Exactly solvable pieces for the SU(3) Heisenberg model on the pendant-spin sodalite net, J = (1, 1)

SU(3) spins, each with three colours, sit on the infinite sodalite net with one extra site hanging from every site. Its 3D cell has twelve sites (A1 to A6, B1 to B6), and A4(0,0,−1) is A4 shifted by (0,0,−1) cells. Each cell's 18 bonds form two symmetry classes:
class 1, J₁ = 1: A1–A2, A1–A3, A1–A4(0,0,−1), A1–A6(0,1,0), A2–A3(−1,0,0), A2–A4, A2–A5(0,1,0), A3–A5(0,0,−1), A3–A6, A4–A5, A4–A6(−1,0,0), A5–A6 (making a connected net)
class 2, J₂ = 1: A1–B1, A2–B2, A3–B4, A4–B3, A5–B5, A6–B6 (to the pendant sites, making dimers)
H = Σ J Pᵢⱼ counts each bond once, and Pᵢⱼ swaps two sites' colours. Bound the ground-state energy per site, e.

Decimal bounds are rounded outwards (lower ones down, upper ones up). Gaps and percentages come from the printed numbers.

Let pₖ be the mean of ⟨P⟩ over class k. The classes have 1 and 1/2 bonds per site, so e = p₁ + (1/2)p₂. An operator inequality on a small piece, averaged over its symmetry copies, constrains p₁ and p₂ in any state. Minimizing e under such constraints gives a lower bound. A piece's sites are numbered as listed. The sum C of all swaps within a set equals Σ (column − row) over the boxes of its Young diagram, which has at most three rows, and subsets' diagrams combine by the Littlewood–Richardson rule. Diagrams are given by row lengths, in the order of the C terms.

Single bonds allow −1 ≤ p₁, p₂ ≤ 1, so e ≥ −3/2, with the optimum p = (−1, −1).

Stars.
(a) On the five-arm star {A1, A2, A3, B1, A4(0,0,−1), A6(0,1,0)}, P₁₂+P₁₃+P₁₄+P₁₅+P₁₆ = C(1…6) − C(2…6) has minimum −2, at [3,2,1] [3,2] (C = 0, 2) and [4,1,1] [4,1] (C = 3, 5), and next −1, for example at [2³] [2,2,1] (C = −3, −2). Its bonds 1–2, 1–3, 1–5, 1–6 (class 1) and 1–4 (class 2) give 4p₁ + p₂ ≥ −2, which the last optimum's −5 violates.
By p₂ ≥ −1 and (a), e = (1/4)p₂ + (1/4)(4p₁ + p₂) ≥ −1/4 − 1/2 = −3/4, now at p = (−1/4, −1).

Complete multipartite pieces.
(b) On the square {A1, A5(0,1,0), A2, A6(0,1,0)} (opposite corners first), P₁₃+P₁₄+P₂₃+P₂₄ = C(1…4) − C(3,4) − C(1,2) has minimum −2, at [2,1,1] [2] [1,1] (C = −2, 1, −1) and [2,2] [2] [2] (C = 0, 1, 1), up to swapping like groups of sites, and next 0, for example at [2,1,1] [1,1] [1,1] (C = −2, −1, −1). Its four bonds of class 1 give 4p₁ ≥ −2, which the last optimum's −1 satisfies.
They gain nothing, as p = (−1/4, −1) still satisfies the one inequality kept for these pieces.

Trial states give upper bounds.
A group of n sites, antisymmetrized in n colours, has P = −1 inside. Between groups of n and m sites with s colours in common, ⟨P⟩ = s/(nm).
Colour {A1, A3, B1} with 1,2,3, {A2, B2} with 1,2, {A4, B3} with 2,3, {A5, B5} with 1,3, {A6, B6} with 1,2 and {B4} with 1, and repeat in every cell. Then p₁ = (−1 + 5 × 1/4 + 6 × 1/3)/12 = 3/16 and p₂ = (5 × (−1) + 1/3)/6 = −7/9, so e ≤ −29/144 < −0.2013.
Random colours have e = 1/2, and the trial state gains 101/144 on that.

Each row keeps the pieces above it, except in the last column. Gaps run from the exact fractions above to the −29/144 of the trial state, relative to that gain.
pieces added | inequalities kept for these pieces (the strongest for each left side) | e ≥ | gap | e ≥ from these and single bonds
single bonds | 4 | −1.5000 | 185% | −1.5000
stars | 5 | −0.7500 | 78% | −0.7500
complete multipartite pieces | 1 | −0.7500 | 78% | −1.0000
The last column also rests on:
  for complete multipartite pieces, e = (1/2)p₂ + (1/4)(4p₁) ≥ −1/2 − 1/2 = −1
Of the inequalities kept in all rows together, four aren't printed above, as no bound in the table needs them.

So −0.7500 ≤ e ≤ −0.2013. The trial state leaves slack 2/9 in p₂ ≥ −1 and 71/36 in (a). Multiplied by 1/4 and 1/4, that is 10% and 90% of the gap of 79/144. With e ≤ −29/144, the inequalities above force −0.500 ≤ p₁ ≤ 0.299; p₂ ≤ 0.598.

With unweighted pieces alone, the bound depends on the number of colours as follows:
colours | inequalities that decide | e ≥
2 | 2p₁ + p₂ ≥ −1 (three-arm star) | −1/2
3 | p₂ ≥ −1 (bond); 4p₁ + p₂ ≥ −2 (five-arm star) | −3/4
4 | p₂ ≥ −1 (bond); 4p₁ + p₂ ≥ −3 (five-arm star) | −1
5 | p₂ ≥ −1 (bond); 4p₁ + p₂ ≥ −4 (five-arm star) | −5/4
6 or 8 | p₁ ≥ −1 (bond); p₂ ≥ −1 (bond) | −3/2